A parabolic quantum dot with Rashba coupling in a magnetic field

An electron in the continuum plane has H = ½π² + ½r² + ½(σ_xπ_y − σ_yπ_x) + σ_z, with π = p + 0.75(−y, x) for a field B = 1.5, Pauli matrices σ and ħ = m = e = 1. Enclose E, the lowest level with J = L_z + σ_z/2 = 1/2.

Bounds, including intermediate ones, are rounded outwards (lower ones down, upper ones up). Relative gaps come from the printed numbers.

The Fock–Darwin frequencies are Ω = √(1 + 0.5625) = 1.25 and Ω ± B/2 = 2 and 0.5. With n₊ and n₋ circular quanta, L_z = n₊ − n₋ and the energy is 1.25 + 2n₊ + ½n₋ + σ_z. The coupling raises n₊ while turning ↑ to ↓, with the squared element (0.5·2)²(n₊ + 1)/1.25 = 0.8(n₊ + 1), and raises n₋ while turning ↓ to ↑, with 0.05(n₋ + 1). The sector is a chain with energies aᵢ and bonds bᵢ from i to i + 1:
i | n₊, n₋, spin | aᵢ | bᵢ²
0 | 0, 0, ↑ | 2.25 | 0.8
1 | 1, 0, ↓ | 2.25 | 0.05
2 | 1, 1, ↑ | 4.75 | 1.6
3 | 2, 1, ↓ | 4.75 | 0.1
4 | 2, 2, ↑ | 7.25 | 2.4
5 | 3, 2, ↓ | 7.25 | 0.15
6 | 3, 3, ↑ | 9.75 | 3.2
7 | 4, 3, ↓ | 9.75 | 0.2

Read as a gauge field, the coupling costs 0.25, and the diamagnetic inequality gives H ≥ 1 − 0.25 − 1 = −0.25. Completing a square on each mode instead leaves 1.25 + 1 − 0.4 for ↑ and 1.25 − 1 − 0.1 for ↓, so H ≥ 0.15.

Cutting the chain gives upper bounds. For lower bounds, Cauchy–Schwarz trades each bond b of the tail for shifts −w and −b²/w of its two sites. If the tail then stays above ε, there are at most as many levels below ε as negative pivots dᵢ = aᵢ − ε − bᵢ²/dᵢ₊₁.

Keep 3 sites, with w alternating between 0.48 and 0.02 from b₂ on. Site 3 becomes 4.75 − 0.02 − 1.6/0.48 ≥ 1.3966, and site 4 becomes 7.25 − 0.48 − 0.1/0.02 ≥ 1.7700. Every two sites these rise by 0.83 and 0. At ε = 1.3469:
  d₂ = 3.4031 − 0.48 ≈ 2.9231
  d₁ = 0.9031 − 0.05/2.9231 ≈ 0.885995
  d₀ = 0.9031 − 0.8/0.885995 ≈ 0.00016
With no negative pivots, E ≥ 1.3469. The plain cut at ε = 1.3482 has
  d₂ = 3.4018
  d₁ = 0.9018 − 0.05/3.4018 ≈ 0.887102
  d₀ = 0.9018 − 0.8/0.887102 ≈ −0.000013
With one negative pivot, E ≤ 1.3482.

Keep 6 sites, with w alternating between 0.02 and 0.39 from b₅ on. Site 6 becomes 9.75 − 0.39 − 0.15/0.02 ≥ 1.8600000000, and site 7 becomes 9.75 − 0.02 − 3.2/0.39 ≥ 1.5248717948. Every two sites these rise by 0 and 0.45. At ε = 1.3470005653:
  d₅ = 5.9029994347 − 0.02 ≈ 5.883
  d₄ = 5.9029994347 − 2.4/5.883 ≈ 5.495044
  d₃ = 3.4029994347 − 0.1/5.495044 ≈ 3.38480122
  d₂ = 3.4029994347 − 1.6/3.38480122 ≈ 2.930298116
  d₁ = 0.9029994347 − 0.05/2.930298116 ≈ 0.88593632439
  d₀ = 0.9029994347 − 0.8/0.88593632439 ≈ 0.00000000012
With no negative pivots, E ≥ 1.3470005653. The plain cut at ε = 1.3470005673 has
  d₅ = 5.9029994327
  d₄ = 5.9029994327 − 2.4/5.9029994 ≈ 5.49642646
  d₃ = 3.4029994327 − 0.1/5.49642646 ≈ 3.3848057935
  d₂ = 3.4029994327 − 1.6/3.3848057935 ≈ 2.9302987528
  d₁ = 0.9029994327 − 0.05/2.9302987528 ≈ 0.885936326096
  d₀ = 0.9029994327 − 0.8/0.885936326096 ≈ −0.00000000014
With one negative pivot, E ≤ 1.3470005673.

In exact arithmetic, with gaps relative to the oscillator energy 1.25:
sites | first w | lower | upper | relative gap | seconds
1 | 0.91 | 1.33 | 2.26 | 0.74 | 0.04
2 | 0.02 | 1.345 | 1.356 | 0.0088 | 0.04
3 | 0.48 | 1.3469 | 1.3482 | 0.0010 | 0.04
4 | 0.02 | 1.3469998 | 1.3470080 | 6.6e-6 | 0.04
5 | 0.41 | 1.34700056 | 1.34700108 | 4.2e-7 | 0.04
6 | 0.02 | 1.3470005653 | 1.3470005673 | 1.6e-9 | 0.05

The eigenstate's weights on sites 0 to 5 are about 0.4936, 0.5030, 0.0029, 4.1e-4, 1.4e-6 and 9.4e-8 (uncertified). They give ⟨σ_z⟩ ≈ −0.007.

The lowest level at six values of J:
J | without the coupling | lower | upper
3/2 | 4.25 | 2.97708 | 2.97709
1/2 | 2.25 | 1.34700 | 1.34701
−1/2 | 0.25 | 0.22730 | 0.22731
−3/2 | 0.75 | 0.70508 | 0.70509
−5/2 | 1.25 | 1.18332 | 1.18333
−7/2 | 1.75 | 1.66199 | 1.66200
Of these, J = −1/2 is the lowest. Any other J has n₊ ≥ 2 or n₋ ≥ 4, so its quanta carry at least 2. Completing squares with a share 0.2 of that energy absorbs the coupling, and leaves at least 1.25 + 0.8·2 + min(1 − 0.4/0.2, −1 − 0.1/0.2) ≥ 1.350, so J = −1/2 is the ground state.